Sums of squares for a spin-½ chain with XIZ, XZX and X terms

Each site n ∈ ℤ has a spin ½, with Pauli matrices Xₙ, Yₙ, Zₙ, and

H = Σₙ [−XₙZₙ₊₂ − XₙZₙ₊₁Xₙ₊₂ + 0.5 Xₙ].

Bound the ground-state energy per site, e, by writing H as a constant plus squares.

Bounds are rounded outwards (lower ones down, upper ones up), but values after ≈ are rounded to the nearest. Gaps come from the printed numbers.

Term by term, e ≥ −2.5. Anticommuting terms do better, with a term shared among its translates where that helps: (−0.5X₁Z₃ − 0.5X₃Z₅ − X₃Z₄X₅)² = 1.5, which leaves 0.5X₁, so e ≥ −0.5 − √1.5 ≥ −1.725.

A square A†A has a nonnegative mean, and a Pauli string's lies in [−1, 1]. Write ≃ for equality once summed over translates.
A = 3 + 2X₂ − 2X₁Z₂X₃ has A†A = 17 + 12X₂ − 12X₁Z₂X₃ ≃ 17 + 12X₁ − 12X₁Z₂X₃.
B = 5 − 3X₁Z₃ − 3X₃Z₅ − 3X₃Z₄X₅ has B†B = 52 − 30X₁Z₃ − 30X₃Z₅ − 30X₃Z₄X₅ ≃ 52 − 60X₁Z₃ − 30X₁Z₂X₃.
The summand of H is then ≃ (1/24) A†A + (1/60) B†B − 63/40, so e ≥ −63/40 ≈ −1.5750.

A better choice:
C = 10 + 3X₂Z₃ − Z₂Z₃ − 5X₁Z₃ − 5X₃Z₅ − 7X₃Z₄X₅ has C†C = 209 − 30X₁X₂ + 10X₁Z₂ + 60X₂Z₃ − 20Z₂Z₃ − 100X₁Z₃ − 100X₃Z₅ − 140X₃Z₄X₅ ≃ 209 − 30X₁X₂ + 70X₁Z₂ − 20Z₁Z₂ − 200X₁Z₃ − 140X₁Z₂X₃.
D = 4 + 7iY₂Z₃ + 9iZ₂Y₃ + 10Z₂Z₃ − 7iX₁Y₃ − 8X₁Z₃ has D†D = 359 + 140X₂ + 292X₃ − 286X₁Z₂ + 126X₂X₃ + 80Z₂Z₃ − 64X₁Z₃ − 284X₁Z₂X₃ ≃ 359 + 432X₁ + 126X₁X₂ − 286X₁Z₂ + 80Z₁Z₂ − 64X₁Z₃ − 284X₁Z₂X₃.
The summand of H is then ≃ (1/216) C†C + (1/864) D†D − 1195/864 − (1/144) X₁X₂ + (1/144) X₁Z₂ − (5/216) X₁Z₂X₃, so e ≥ −1195/864 − 1/144 − 1/144 − 5/216 = −409/288 ≈ −1.4201.

Matrix-product states of bond dimension χ give e ≤ −1.133 (χ = 2), −1.236 (χ = 4) and −1.242 (χ = 8 to 32). From its unrounded means, the best has ⟨C†C⟩ = 20.2 and ⟨D†D⟩ = 58. With their weights these contribute 0.094 + 0.067 = 0.161 to its excess of about 0.178 over −409/288, and the leftover strings the rest. The best product state found has −0.961, which puts the correlation energy at about 0.281. Gaps to −1.242 below are fractions of that.

A semidefinite program finds the best squares built from all strings, of limited length, in a window of sites, with leftover terms of H bounded by their size:

most factors | most sites spanned | window | strings | e ≥ | gap | time
1 | 1 | 4 | 13 | −2.119 | 312% | 0.02 s
1 | 1 | 12 | 37 | −2.093 | 303% | 0.02 s
2 | 2 | 4 | 40 | −1.405 | 58% | 0.03 s
2 | 2 | 10 | 112 | −1.385 | 51% | 0.3 s
2 | 3 | 6 | 100 | −1.299 | 20% | 0.2 s
3 | 3 | 4 | 112 | −1.365 | 44% | 0.2 s
3 | 3 | 6 | 208 | −1.265 | 8.2% | 3 s
2 | 3 | 10 | 184 | −1.294 | 19% | 3 s

So −1.265 ≤ e ≤ −1.242. The lower bound comes from the row (3, 3, 6), by a separate certificate that is not printed. The row (2, 3, 6) falls from −1.299 to −1.336 when the squares may not use Xₙ anywhere, −1.334 without Zₙ, −1.330 without XₙYₙ₊₂, −1.329 without ZₙXₙ₊₁, −1.311 without XₙYₙ₊₁, −1.308 without XₙXₙ₊₁, −1.306 without XₙXₙ₊₂ and −1.305 without XₙZₙ₊₁. Other strings, which it uses no more than these, were not tested.

uncertified mean | best row's optimum | trial state
XₙZₙ₊₂ | 0.365 | 0.305
XₙZₙ₊₁Xₙ₊₂ | 0.764 | 0.808
Xₙ | −0.271 | −0.258
XₙXₙ₊₁ | −0.012 | −0.017
XₙZₙ₊₁ | −0.206 | −0.224
ZₙZₙ₊₁ | −0.016 | −0.028